Exactly solvable pieces for the spin-1/2 Heisenberg model on the J₁–J₂ diamond lattice, J = (1, 1/2)

Spins 1/2 sit on the infinite J₁–J₂ diamond lattice. Its 3D cell has two sites (A1, A2), and A2(1,0,0) is A2 shifted by (1,0,0) cells. Each cell's 16 bonds form two symmetry classes:
class 1, J₁ = 1: A1–A2, A1–A2(1,0,0), A1–A2(0,1,0), A1–A2(0,0,−1) (first neighbours, making a connected net)
class 2, J₂ = 1/2: A1–A1(1,0,0), A1–A1(0,1,0), A1–A1(0,0,1), A1–A1(1,−1,0), A1–A1(1,0,1), A1–A1(0,1,1), A2–A2(1,0,0), A2–A2(0,1,0), A2–A2(0,0,1), A2–A2(1,−1,0), A2–A2(1,0,1), A2–A2(0,1,1) (second neighbours, making separate nets)
H = Σ J Sᵢ·Sⱼ counts each bond once, with ħ = 1. Bound the ground-state energy per site, e.

Decimal bounds are rounded outwards (lower ones down, upper ones up). Gaps and percentages come from the printed numbers.

Let cₖ be the mean of ⟨S·S⟩ over class k. The classes have 2 and 6 bonds per site, so e = 2c₁ + 3c₂. An operator inequality on a small piece, averaged over its symmetry copies, constrains c₁ and c₂ in any state. Minimizing e under such constraints gives a lower bound. A piece's sites are numbered as listed, and a sum of spins shares its letter with its quantum number.

Single bonds allow −3/4 ≤ c₁, c₂ ≤ 1/4, so e ≥ −15/4, with the optimum c = (−3/4, −3/4).

Stars.
(a) On the four-arm star {A1, A2, A2(1,0,0), A2(0,1,0), A2(0,0,−1)}, K = S₂+S₃+S₄+S₅ and T = S₁+K give S₁·K = (1/2)T(T+1) − (1/2)K(K+1) − 3/8, with minimum −3/2 at (K, T) = (2, 3/2) (next −1 at (1, 1/2), then 0 at (0, 1/2)). Its four bonds of class 1 give 4c₁ ≥ −3/2, which the last optimum's −3 violates.
(b) On the 16-arm star {A1, A2, A1(1,0,0), A1(−1,0,0), A1(0,1,0), A1(0,−1,0), A1(0,0,1), A1(0,0,−1), A2(1,0,0), A2(0,1,0), A2(0,0,−1), A1(1,−1,0), A1(−1,1,0), A1(1,0,1), A1(−1,0,−1), A1(0,1,1), A1(0,−1,−1)}, K = S₂+…+S₁₇ and T = S₁+K give S₁·K = (1/2)T(T+1) − (1/2)K(K+1) − 3/8, with minimum −9/2 at (K, T) = (8, 15/2) (next −4 at (7, 13/2), then −7/2 at (6, 11/2)). Its four class-1 and twelve class-2 bonds give 4c₁ + 12c₂ ≥ −9/2, which the last optimum's −12 violates.
By (a) and (b), e = (1/4)(4c₁) + (1/4)(4c₁ + 12c₂) ≥ −3/8 − 9/8 = −3/2, now at c = (−3/8, −1/4).

Simplices.
(c) On the 5-site simplex {A1, A2, A1(−1,0,0), A1(0,−1,0), A1(0,0,1)}, T = S₁+…+S₅ gives (the sum of all pairs' products among S₁, S₂, S₃, S₄, S₅) = (1/2)T(T+1) − 15/8, with minimum −3/2 at T = 1/2 (next 0 at 3/2, then 5/2 at 5/2). Its bonds 1–2, 2–3, 2–4, 2–5 (class 1) and 1–3, 1–4, 1–5, 3–4, 3–5, 4–5 (class 2) give 4c₁ + 6c₂ ≥ −3/2, which the last optimum's −3 violates.
By (c), e = (1/2)(4c₁ + 6c₂) ≥ −3/4, now at c = (−3/8, 0).

Complete multipartite pieces gain nothing, as c = (−3/8, 0) still satisfies all 6 inequalities kept for these pieces, which aren't listed here.

Pieces with weighted inner bonds.
(d) On the 7-site piece {A1, A1(1,0,0), A1(0,1,0), A1(0,0,−1), A2(1,0,0), A1(1,−1,0), A1(1,0,1)}, K = S₁+S₂, L = S₃+S₄, M = S₅+S₆+S₇, N = L+M and T = K+N give 12K·N + 10(S₅·S₆ + S₅·S₇ + S₆·S₇) + 15S₃·S₄ + 15S₁·S₂ = 6T(T+1) − 6N(N+1) + 5M(M+1) + (15/2)L(L+1) + (3/2)K(K+1) − 135/4, with minimum −30 at (K, L, M, N, T) = (0, 0, 1/2, 1/2, 1/2), (1, 0, 3/2, 3/2, 1/2) and (1, 1, 1/2, 3/2, 1/2) (next −27 at (1, 0, 1/2, 1/2, 1/2) and (1, 1, 3/2, 5/2, 3/2)). Its four class-1 and eleven class-2 bonds, counted with their weights, give 44c₁ + 136c₂ ≥ −30, which the last optimum's −33/2 satisfies.
(e) On the 8-site piece {A1, A2, A1(−1,0,0), A1(0,−1,0), A1(0,0,1), A2(1,0,0), A2(0,1,0), A2(0,0,−1)}, K = S₁+S₂, L = S₃+S₄+S₅, M = S₆+S₇+S₈, N = L+M and T = K+N give 3K·N + 2(S₆·S₇ + S₆·S₈ + S₇·S₈) + 2(S₃·S₄ + S₃·S₅ + S₄·S₅) + 6S₁·S₂ = (3/2)T(T+1) − (3/2)N(N+1) + M(M+1) + L(L+1) + (3/2)K(K+1) − 9, with minimum −15/2 at (K, L, M, N, T) = (0, 1/2, 1/2, 0, 0), (0, 1/2, 1/2, 1, 1), (1, 1/2, 1/2, 1, 0), (1, 1/2, 3/2, 2, 1) and (1, 3/2, 3/2, 3, 2) (next −9/2), up to swapping like groups of sites. Its seven class-1 and twelve class-2 bonds, counted with their weights, give 24c₁ + 30c₂ ≥ −15/2, which the last optimum's −9 violates.
By (d) and (e), e = (1/162)(44c₁ + 136c₂) + (35/486)(24c₁ + 30c₂) ≥ −5/27 − 175/324 = −235/324, now at c = (−5/81, −65/324).

Trial states give upper bounds.
Point the spins in a plane, with A1 at 0°, A2 at 120°, and turn them by 0°, 120° and 180° per cell along the three axes. Then c₁ = (1/16)cos 60° + (3/16)cos 120° and c₂ = (1/24)cos 0° + (1/24)cos 60° + (1/12)cos 120° + (1/12)cos 180°, so e ≤ −5/16 = −0.3125.
Put A2 down and A1 up, reversing with each step along the third axis. Then 3 of 4 and 6 of 12 bonds are antiparallel, so c = (−1/8, 0) and e ≤ −1/4 = −0.25.
On each antiparallel bond of class 1, with i up and j down, now apply exp(−2iθ SˣᵢSʸⱼ), and write s = sin θ, u = cos θ. These gates commute, and a partner of spin S shortens a site's mean spin by u^(2S). Summing 2S over a site's partners gives m = 3. With g = uᵐ⁻¹, a gated bond's ⟨S·S⟩ is multiplied by gᵢgⱼ + s(gᵢ + gⱼ), and any other's by u^(2S) for each partner that its ends don't share:
  c₁ = −(3/16)u⁴ + (1/16)u⁶ − (3/8)su²
  c₂ = (1/8)u⁴ − (1/8)u⁶
At s = 0.38, c ≈ (−0.2200, 0.0132) and e ≤ −0.4004.
Or isolate the bond {A1, A2}, repeated in every cell. Rotation-averaged ground states make all other bonds vanish. So e ≤ (−3/4)/2 = −3/8 = −0.375.

Each row keeps the pieces above it, except in the last column. Gaps run from the exact fractions above to the −0.4004 of the gated state, relative to its magnitude.
pieces added | inequalities kept for these pieces (the strongest for each left side) | e ≥ | gap | e ≥ from these and single bonds
single bonds | 4 | −3.7500 | 837% | −3.7500
stars | 4 | −1.5000 | 275% | −1.5000
simplices | 4 | −0.7500 | 87% | −0.7500
complete multipartite pieces | 6 | −0.7500 | 87% | −0.9723
pieces with weighted inner bonds | 74 | −0.7254 | 81% | −0.7254
The last column also rests on:
  3c₁ + 6c₂ ≥ −7/4, from equal weights on the triangular bipyramid {A1(−1,0,0), A1(0,−1,0), A1(0,0,1), A1, A2}
  4c₁ + 5c₂ ≥ −7/4, from equal weights on the triangular bipyramid {A2(1,0,0), A1(1,−1,0), A1(1,0,1), A1, A1(1,0,0)}
  for complete multipartite pieces, e = (2/9)(3c₁ + 6c₂) + (1/3)(4c₁ + 5c₂) ≥ −7/18 − 7/12 = −35/36
Of the inequalities kept in all rows together, 81 aren't printed above, as no bound in the table needs them.

So −0.7254 ≤ e ≤ −0.4004. The gated state leaves slack 22.1152 in (d) and 2.6160 in (e). Multiplied by 1/162 and 35/486, that is 42% and 58% of the gap of 0.3250. With e ≤ −0.4004, single bonds and the lettered inequalities force c₁ ≥ −0.375; −0.302 ≤ c₂ ≤ 0.117.

Varying J₂ alone also uses:
  16c₁ + 6c₂ ≥ −9/2, from weights 4 (1–2, 1–3, 1–4, 1–5) and 1 (2–3, 2–4, 2–5, 3–4, 3–5, 4–5) on the 5-site simplex {A1, A2, A2(1,0,0), A2(0,1,0), A2(0,0,−1)}
  11c₂ ≥ −9/4, from weights 3 (1–2) and 1 (1–3, 1–4, 1–5, 1–6, 2–3, 2–4, 2–5, 2–6) on the 6-site piece {A1, A1(1,0,0), A1(0,1,0), A1(0,0,−1), A1(1,−1,0), A1(1,0,1)}
The bound is then a broken line:
J₂ | optimal c | e ≥
0 to 1/8 | (−3/8, 1/4) | −3/4 + (3/2)J₂
1/8 to 5/12 | (−15/56, −1/28) | −15/28 − (3/14)J₂
5/12 to 34/33 | (−5/81, −65/324) | −10/81 − (65/54)J₂
34/33 to 2 | (−6/121, −9/44) | −12/121 − (27/22)J₂